Is there a gap in a qutrit chain with the moves 10 ↔ 21, 11 ↔ 20 and 12 ↔ 22?

Each site of an infinite chain has the states |0⟩, |1⟩, |2⟩, and H = Σhᵢ, where hᵢ acts on 2 consecutive sites as P₁ + P₂ + P₃ + 2P₄, with orthogonal projectors on
P₁: 2|10⟩ − |21⟩
P₂: 2|11⟩ − |20⟩
P₃: |12⟩ − 2|22⟩
P₄: |02⟩
Bound Δ, the infimum of the positive spectrum over all finite defects and domain walls between zero-energy states.

All bounds are rounded outwards (lower ones down, upper ones up). The percentage width comes from the printed bounds, as does the percentage after “at least”, which is rounded down.

Up to period 3, the repeating pattern on which no term acts is 0.

Upper bounds. H maps a finite defect in such patterns only to other shapes and positions of it, and any positive level among these is at least Δ. A search of hundreds of defects for low levels gave this example:
- …000 1 000… reaches more than 1000 shapes. Keeping 3, 10, 40, 200, 1000 of them, always adding the narrowest neighbour (widths up to 3, 4, 5, 7, 8), and minimizing ⟨H²⟩/⟨H⟩, which ignores zero modes, gives Δ ≤ 0.729, 0.728, 0.25963, 0.259502, 0.259502.

On 3 sites, h₁+h₂ splits the strings on which it acts into connected classes:
002: 2
010 021 (and 1 more with this spectrum): [[4,−2], [−2,11]]/5, characteristic polynomial 5x² − 15x + 8, eigenvalues (15 − √65)/10, (15 + √65)/10
012 022: [[1,−2], [−2,14]]/5, characteristic polynomial 5x² − 15x + 2, eigenvalues (15 − √185)/10, (15 + √185)/10
100 110 121 200 210 221 (and 1 more with this spectrum): [[4,0,0,0,−2,0], [0,8,−2,−2,0,0], [0,−2,2,0,0,−2], [0,−2,0,1,0,0], [−2,0,0,0,5,−2], [0,0,−2,0,−2,5]]/5, characteristic polynomial x(x − 1)(625x⁴ − 2500x³ + 3125x² − 1250x + 132), eigenvalues 0, 0.165, 0.450, 1, 1.55, …
102 112 122 202 212 222: [[14,0,0,0,−2,0], [0,5,−2,−2,0,0], [0,−2,5,0,0,−2], [0,−2,0,11,0,0], [−2,0,0,0,2,−2], [0,0,−2,0,−2,8]]/5, characteristic polynomial 625x⁶ − 5625x⁵ + 19375x⁴ − 31875x³ + 25392x² − 8740x + 952, eigenvalues 0.197, 0.512, 1.19, 1.90, …

A short certificate, checked exactly, is M = 0.18{h₁,h₂} + 0.38{h₂,h₃} + 0.44{h₃,h₄} + 0.4{h₁,h₃} + 0.6{h₂,h₄} + {h₁,h₄} + ΣᵢΣ_P aᵢ(P) g(P) Pᵢ ≥ 0, where h = Σg(P) P:
projector | g | a₁, a₂, a₃, a₄ | g − Σa
P₁ | 1 | 0.08, 0.29, 0.38, 0.09 | 0.16
P₂ | 1 | 0.12, 0.25, 0.35, 0.12 | 0.16
P₃ | 1 | 0, 0.15, 0.35, 0.34 | 0.16
P₄ | 2 | 0.17, 0.74, 0.92, 0.01 | 0.16
The anticommutators have total weight 1 at each distance up to 3, as in H², and farther terms commute and have products ≥ 0. So the translates of M add up to at most H² − 0.16H, and Δ ≥ 0.16.

Lower bounds. Let εₘ be the least nonzero level of m consecutive terms with open ends. Terms more than 1 apart commute, so their products are ≥ 0, and ‖h‖ ≤ 2. Squaring the block and adding its translates, as Knabe did, then gives Δ ≥ (mεₘ − 2)/(m − 1), which no length below makes positive. More flexibly, a semidefinite program makes Σᵢⱼhᵢhⱼ/(m − |i − j|) − γΣhᵢ/m + Y⊗1 − 1⊗Y ≥ 0 on the block, where Y acts on the excited states of m − 1 terms, within each class of strings that they connect. Over all translates Y cancels and only distant products are missing, so H² ≥ γH and Δ ≥ γ.
m | largest matrix | εₘ ≥ | in the class of | unknowns in Y | γ | seconds
2 | 6 | 0.1398 | 012 | 4 | fails (≈ −0.77) | 0.02
3 | 18 | 0.0774 | 1000 | 61 | 0.103 | 0.06
4 | 54 | 0.0806 | 10000 | 586 | 0.2581 | 0.3
5 | 162 | 0.0807 | 100000 | 5041 | 0.259462 | 31

What mattered at m = 4. Each version of that inequality is limited by a worst block state (uncertified), whose products at distance 0, 1, … add up to about the best γ, in units of its energy. With Y = 0 it has ≈0, ≈0, 36, 64% of its energy on successive terms, whereas Y forces equal shares.
version | % of its energy in the leading parts of h | products by distance | γ
Y = 0 | P₃: 64, P₄: 36 | 1.358, −1.617, ≈0, ≈0 | none
no products beyond distance 1 | P₂: 35, P₃: 32, P₄: 21, P₁: 12 | 1.209, −1.263 | none
full | P₂: 37, P₃: 36, P₄: 17, P₁: 10 | 1.170, −1.094, 0.161, 0.022 | 0.2581

So 0.259462 ≤ Δ ≤ 0.259502, a width of 0.015% of the upper bound. The level ε₅ ≤ 0.0808, with 37, 49, 13, 1, ≈0% of its energy on successive terms (averaged over its degenerate states), lies at least 68% below Δ: the ends put it inside the bulk gap.